Frustration among ten commuting Pauli strings on five qubits

Each site has a spin ½ with Pauli matrices X, Y, Z, and a string is a product of these. Using the relations among its commuting terms, find the lowest eigenvalue E₀ of
  (a) H = −2X₁X₃ − 2X₁Y₂Z₅ − Z₁Y₃Y₅ − 2X₂X₄Y₅ − 2X₃Z₄Z₅ + 2X₁Y₂X₃Z₄ − Z₁Y₂Z₃X₅ − 3Y₁Y₂Y₃X₅ + 3X₁X₂Y₄X₅ − 2Z₂X₃X₄X₅
  (b) H = 2Y₁X₃ − 3Z₂Z₄ − 3Z₁Y₃Y₅ − 2Z₂X₃Z₅ − Y₂X₄Y₅ − 3X₂Y₄Y₅ − X₃Z₄Z₅ − 2Z₁X₂Y₃Y₄ − 2X₁Y₃Z₄X₅ + 3Y₂X₃Y₄X₅
  (c) H = −2X₁X₃ + 3Z₂X₄ − 2X₁Z₂X₅ − 3Z₁Y₃Y₅ − 2X₁X₄X₅ + 2Z₂X₃X₅ + Y₂Z₄Y₅ − 2X₂Y₄Y₅ − 2Y₁X₂Z₃Y₄ + 2Y₁Y₃X₄Z₅

(a) Give each string the sign that H favours: g₁ = X₁X₃, g₂ = X₁Y₂Z₅, g₃ = Z₁Y₃Y₅, g₄ = X₂X₄Y₅, g₅ = X₃Z₄Z₅, g₆ = −X₁Y₂X₃Z₄, g₇ = Z₁Y₂Z₃X₅, g₈ = Y₁Y₂Y₃X₅, g₉ = −X₁X₂Y₄X₅, g₁₀ = Z₂X₃X₄X₅. With the projectors uₖ = (1 − gₖ)/2,
  H = −20 + 4u₁ + 4u₂ + 2u₃ + 4u₄ + 4u₅ + 4u₆ + 2u₇ + 6u₈ + 6u₉ + 4u₁₀.

Where a product is −1, at least one factor is −1. Among the frustrated products are
  g₁g₇g₈ = (−Y₁Y₂Y₃X₅)(Y₁Y₂Y₃X₅) = −1, so u₁ + u₇ + u₈ ≥ 1
  g₂g₃g₈ = (−Y₁Y₂Y₃X₅)(Y₁Y₂Y₃X₅) = −1, so u₂ + u₃ + u₈ ≥ 1
  g₆g₉g₁₀ = (−Z₂X₃X₄X₅)(Z₂X₃X₄X₅) = −1, so u₆ + u₉ + u₁₀ ≥ 1
  g₁g₄g₅g₉ = (X₁X₂X₃X₄Y₅)(X₃Z₄Z₅)(−X₁X₂Y₄X₅) = (X₁X₂Y₄X₅)(−X₁X₂Y₄X₅) = −1, so u₁ + u₄ + u₅ + u₉ ≥ 1
With weights 2, 2, 4 and 2 they add up to 4u₁ + 2u₂ + 2u₃ + 2u₄ + 2u₅ + 4u₆ + 2u₇ + 4u₈ + 6u₉ + 4u₁₀ ≥ 10. No coefficient exceeds H's, so E₀ ≥ −20 + 10 = −10.

The strings g₁, g₂, g₃, g₄ and g₅ are independent, so some state has g₁ = g₃ = −1, g₂ = g₄ = g₅ = 1. In it
  g₆ = −g₂g₅ = −1
  g₇ = g₁g₂g₃ = 1
  g₈ = −g₂g₃ = 1
  g₉ = −g₁g₄g₅ = 1
  g₁₀ = −g₁g₂g₄ = 1
It pays for g₁, g₃ and g₆, and has energy −20 + 4 + 2 + 4 = −10. The bounds meet, so E₀ = −10.

(b) Let g₁ = −Y₁X₃, g₂ = Z₂Z₄, g₃ = Z₁Y₃Y₅, g₄ = Z₂X₃Z₅, g₅ = Y₂X₄Y₅, g₆ = X₂Y₄Y₅, g₇ = X₃Z₄Z₅, g₈ = Z₁X₂Y₃Y₄, g₉ = X₁Y₃Z₄X₅, g₁₀ = −Y₂X₃Y₄X₅. Then
  H = −22 + 4u₁ + 6u₂ + 6u₃ + 4u₄ + 2u₅ + 6u₆ + 2u₇ + 4u₈ + 4u₉ + 6u₁₀.

Among the frustrated products are
  g₄g₆g₁₀ = (Y₂X₃Y₄X₅)(−Y₂X₃Y₄X₅) = −1, so u₄ + u₆ + u₁₀ ≥ 1
  g₅g₇g₁₀ = (Y₂X₃Y₄X₅)(−Y₂X₃Y₄X₅) = −1, so u₅ + u₇ + u₁₀ ≥ 1
With weights 4 and 2 they add up to 4u₄ + 2u₅ + 4u₆ + 2u₇ + 6u₁₀ ≥ 6, so E₀ ≥ −22 + 6 = −16.

The strings g₁, g₂, g₃, g₄ and g₅ are independent, so some state has g₁ = g₂ = g₃ = g₅ = 1, g₄ = −1. In it
  g₆ = g₂g₅ = 1
  g₇ = g₂g₄ = −1
  g₈ = g₂g₃g₅ = 1
  g₉ = −g₁g₂g₃g₄ = 1
  g₁₀ = −g₂g₄g₅ = 1
It pays for g₄ and g₇, and has energy −22 + 4 + 2 = −16. The bounds meet, so E₀ = −16.

(c) Let g₁ = X₁X₃, g₂ = −Z₂X₄, g₃ = X₁Z₂X₅, g₄ = Z₁Y₃Y₅, g₅ = X₁X₄X₅, g₆ = −Z₂X₃X₅, g₇ = −Y₂Z₄Y₅, g₈ = X₂Y₄Y₅, g₉ = Y₁X₂Z₃Y₄, g₁₀ = −Y₁Y₃X₄Z₅. Then
  H = −21 + 4u₁ + 6u₂ + 4u₃ + 6u₄ + 4u₅ + 4u₆ + 2u₇ + 4u₈ + 4u₉ + 4u₁₀.

Among the frustrated products are
  g₁g₃g₆ = (Z₂X₃X₅)(−Z₂X₃X₅) = −1, so u₁ + u₃ + u₆ ≥ 1
  g₂g₇g₈ = (−X₂Y₄Y₅)(X₂Y₄Y₅) = −1, so u₂ + u₇ + u₈ ≥ 1
  g₄g₅g₁₀ = (Y₁Y₃X₄Z₅)(−Y₁Y₃X₄Z₅) = −1, so u₄ + u₅ + u₁₀ ≥ 1
With weights 4, 2 and 4 they add up to 4u₁ + 2u₂ + 4u₃ + 4u₄ + 4u₅ + 4u₆ + 2u₇ + 2u₈ + 4u₁₀ ≥ 10, so E₀ ≥ −21 + 10 = −11.

The strings g₁, g₂, g₃, g₄ and g₇ are independent, so some state has g₁ = g₂ = g₃ = g₄ = 1, g₇ = −1. In it
  g₅ = −g₂g₃ = −1
  g₆ = −g₁g₃ = −1
  g₈ = −g₂g₇ = 1
  g₉ = −g₁g₂g₄g₇ = 1
  g₁₀ = g₂g₃g₄ = 1
It pays for g₅, g₆ and g₇, and has energy −21 + 4 + 4 + 2 = −11. The bounds meet, so E₀ = −11.